Density-matrix bounds for triplet CP⁺ as its bond stretches, (8e, 8o)

The bond length is set to r = 1.4, 1.62, 1.9, 2.3, 2.8, 3.2 and 4 Å. At each point H is the Coulomb Hamiltonian of 8 electrons in the 8 natural orbitals of a ³B₂ CASSCF/cc-pVTZ solution, with 6 inner orbitals (4 a₁, 1 b₁, 1 b₂) kept full. The orbitals are instead those of ³A₂ at 2.3, 2.8, 3.2 and 4 Å. This finite model is defined by its integrals in double precision, and its lower bounds say nothing about the continuum.

Orbitals at 1.62 Å (C2v labels; main atomic weights):
1 (a₁): σ; P 3s 50%, C 2s 27%
2 (a₁): nonbonding σ; P 3p 37%, P 3s 33%
3 (b₁): π; P 3p 50%, C 2p 48%
4 (a₁): σ on C; C 2p 61%, C 2s 28%
5 (b₂): π; C 2p 58%, P 3p 40%
6 (b₁): π*; C 2p 51%, P 3p 48%
7 (b₂): π*; P 3p 57%, C 2p 40%
8 (a₁): σ*; P 3p 46%, C 2p 23%

E(r) is H's lowest triplet eigenvalue, in millihartree (mEh) from −378.126 hartree. The correlation energy will mean its depth below Φ, the high-spin determinant of these orbitals with most weight in that state. How do the lower bounds hold up along this path, and what do they prove about its shape?

Energy bounds are rounded outwards (lower ones down, upper ones up). The gaps and percentages that follow come from the printed numbers.

⟨H⟩ is linear in the one- and two-electron density matrices (the moments), so its minimum under conditions that every state obeys is a lower bound, here certified in interval arithmetic. The minimizing moments are called the optimum. With annihilators a, occupations n = a†a and their total N, ⟨B†B⟩ ≥ 0 for any linear combination B of monomials aa (D), a†a† (Q) or a†a (G). For aaa (T1) or a†aa (T2), the three-electron terms cancel in ⟨B†B + BB†⟩ ≥ 0. With S_z = S = 1, the sum rules are ⟨X(N↑ − 5)⟩ = ⟨X(N↓ − 3)⟩ = ⟨XS₊⟩ = 0 for X = 1 or a†a.

Full CI gives the trial state Ψ, which is numerically exact, so the gaps below are the lower bounds' own slack.
r | state | natural occupations | weight of Φ | correlation energy | E ≤
1.4 Å | ³B₂ | 1.99 1.95 1.93 1.00 0.99 0.08 0.05 0.02 | 0.91 | 87.2 | −47.098
1.62 Å | ³B₂ | 1.98 1.94 1.88 1.01 0.98 0.12 0.06 0.03 | 0.88 | 112 | −111.81
1.9 Å | ³B₂ | 1.98 1.93 1.81 1.01 0.95 0.19 0.08 0.04 | 0.82 | 147 | −84.22
2.3 Å | ³A₂ | 1.98 1.94 1.87 0.95 0.95 0.12 0.10 0.10 | 0.84 | 131 | −29.83
2.8 Å | ³A₂ | 1.98 1.93 1.76 0.91 0.91 0.23 0.14 0.14 | 0.75 | 167 | 25.1
3.2 Å | ³A₂ | 1.96 1.95 1.44 1.00 1.00 0.55 0.05 0.05 | 0.57 | 135 | 45.59
4 Å | ³A₂ | 1.96 1.95 1.12 1.00 1.00 0.87 0.05 0.04 | 0.32 | 210 | 54.28
At 3.2 Å and 4 Å, Φ is a poor reference. It may lie well above the Hartree–Fock determinant, which would make the relative gaps there look smaller.

Lower bounds, with each gap as a share of the correlation energy:
r | DQ | DQG | DQG+T1 | DQG+T1+T2
1.4 Å | −810 (875%) | −72.8 (29%) | −57.71 (12%) | −48.046 (1.1%)
1.62 Å | −1141 (919%) | −143.4 (28%) | −127.49 (14%) | −113.93 (1.9%)
1.9 Å | −1492 (958%) | −125.9 (28%) | −109.0 (17%) | −90.00 (3.9%)
2.3 Å | −1760 (1321%) | −71.6 (32%) | −55.1 (19%) | −35.89 (4.6%)
2.8 Å | −1998 (1211%) | −29.3 (33%) | −15.5 (24%) | 2.9 (13%)
3.2 Å | −2150 (1626%) | 15.6 (22%) | 29.45 (12%) | 41.03 (3.4%)
4 Å | −2373 (1156%) | 19.2 (17%) | 32.8 (10%) | 44.09 (4.9%)
mean seconds | 0.2 | 0.4 | 0.8 | 6.1

Next is the DQG optimum, uncertified. An eigenvalue is the least value of a condition's mean square over B with coefficients of norm 1 (– if above −10⁻⁵). At every point another triplet is so close that the optimum may resemble a mixture of states.
r | DQG gap | largest difference from Ψ's occupations | T1 eigenvalue | T2 eigenvalue | gap closed by T1
1.4 Å | 25.702 | 0.27 | −0.020 | −0.027 | 59%
1.62 Å | 31.59 | 0.34 | −0.029 | −0.034 | 50%
1.9 Å | 41.68 | 0.45 | −0.049 | −0.052 | 41%
2.3 Å | 41.77 | 0.45 | −0.042 | −0.049 | 40%
2.8 Å | 54.4 | 0.49 | −0.036 | −0.055 | 25%
3.2 Å | 29.99 | 0.16 | −0.051 | −0.067 | 46%
4 Å | 35.08 | 0.19 | −0.054 | −0.051 | 39%

At 1.62 Å, Ψ has the leading weights |22211000⟩ 0.879, |22011200⟩ 0.029, |22111100⟩ 0.017 (digits are occupations of that point's natural orbitals, in order). The DQG optimum violates T2, for example on orbitals 3, 5 [π] and 6, 7 [π*]. Take B₁ = a†₅↑a₃↓a₃↑ and B₂ = a†₇↑a₆↑a₃↓ (braces are anticommutators).
rounded mean of | Ψ | DQG
{B₁†, B₁} = n₃↑n₃↓(1−n₅↑) + (1−n₃↑)(1−n₃↓)n₅↑ = n₅↑ + n₃↑n₃↓ − n₃↑n₅↑ − n₃↓n₅↑ | 0.044 | 0.042
{B₂†, B₂} = n₃↓n₆↑(1−n₇↑) + (1−n₃↓)(1−n₆↑)n₇↑ | 0.028 | 0.009
{B₁†, B₂} = −[n₃↓ + (1−n₃↓)]a†₃↑a†₇↑a₆↑a₅↑ = −a†₃↑a†₇↑a₆↑a₅↑ | −0.028 | −0.041
In the last column the cross term's size exceeds the Cauchy–Schwarz limit √(0.042×0.009) = 0.019. For B = B₁ + B₂, ⟨B†B + BB†⟩ = 0.042 + 0.009 − 2×0.041 = −0.031, against 0.016 in Ψ. Alone, this 2×2 block gives E ≥ −143.2, closing 0.6% of the gap.

That optimum also violates T1, for example on orbitals 3 [π] and 6 [π*]. For B = a₆↑a₃↓a₃↑, {B†, B} = n₃↑n₃↓n₆↑ + (1−n₃↑)(1−n₃↓)(1−n₆↑) = 1 − n₃↑ − n₃↓ − n₆↑ + n₃↑n₃↓ + n₃↑n₆↑ + n₃↓n₆↑ has the mean 0.004 in Ψ, but −0.017 in that optimum. Alone, this inequality gains next to nothing.

At 2.8 Å, where the DQG gap is largest in mEh, Ψ has the leading weights |22211000⟩ 0.754, |22101110⟩ 0.047, |22110101⟩ 0.047. The DQG optimum violates T2, for example on orbitals 2 [C 2sσ], 3 [σ] and 6 [σ*]. Take B₁ = a†₃↓a₆↑a₃↑ and B₂ = a†₂↓a₃↑a₂↑.
rounded mean of | Ψ | DQG
{B₁†, B₁} = n₃↑(1−n₃↓)n₆↑ + (1−n₃↑)n₃↓(1−n₆↑) = n₃↓ − n₃↑n₃↓ + n₃↑n₆↑ − n₃↓n₆↑ | 0.030 | 0.024
{B₂†, B₂} = n₂↑(1−n₂↓)n₃↑ + (1−n₂↑)n₂↓(1−n₃↑) | 0.002 | −0.002
{B₁†, B₂} = −[n₃↑ + (1−n₃↑)]a†₂↓a†₆↑a₃↓a₂↑ = −a†₂↓a†₆↑a₃↓a₂↑ | −0.001 | 0.022
The last column's −0.002 for B₂ is already impossible, and the cross term makes it worse. For B = B₁ − B₂, ⟨B†B + BB†⟩ = 0.024 − 0.002 − 2×0.022 = −0.022, against 0.034 in Ψ. Alone, this 2×2 block gives E ≥ −29.0, closing 0.6% of the gap.

That optimum also violates T1, for example on orbitals 2 [C 2sσ], 3 [σ] and 6 [σ*]. For B = a₆↑a₃↑a₂↑, {B†, B} = n₂↑n₃↑n₆↑ + (1−n₂↑)(1−n₃↑)(1−n₆↑) = 1 − n₂↑ − n₃↑ − n₆↑ + n₂↑n₃↑ + n₂↑n₆↑ + n₃↑n₆↑ has the mean 0.028 in Ψ, but −0.013 in that optimum. Alone, this inequality gains next to nothing.

At 4 Å, Ψ has the leading weights |22111100⟩ 0.446, |22211000⟩ 0.316, |22011200⟩ 0.194. The DQG optimum violates T1, for example on orbitals 4, 8 [P 3pπ]. For B = a₈↑a₄↓a₄↑, {B†, B} = n₄↑n₄↓n₈↑ + (1−n₄↑)(1−n₄↓)(1−n₈↑) = 1 − n₄↑ − n₄↓ − n₈↑ + n₄↑n₄↓ + n₄↑n₈↑ + n₄↓n₈↑ has the rounded mean 0.000 in Ψ, but −0.046 in that optimum. Alone, this inequality, the better of two tried, gives E ≥ 20.1, closing 2.6% of the gap.

One point's lower bound and another's upper bound enclose E(4 Å) − E(1.62 Å), which the trial energies put at 166.09.
conditions | at least | at most | width over that
DQG | 19.2 − (−111.81) = 131.01 | 54.28 − (−143.4) = 197.68 | 40%
DQG+T1 | 32.8 − (−111.81) = 144.61 | 54.28 − (−127.49) = 181.77 | 22%
DQG+T1+T2 | 44.09 − (−111.81) = 155.9 | 54.28 − (−113.93) = 168.21 | 7.4%
DQG+T1 proves that 1.62 Å is the lowest of these points in this orbital space, whereas DQG cannot rule out 1.9 Å.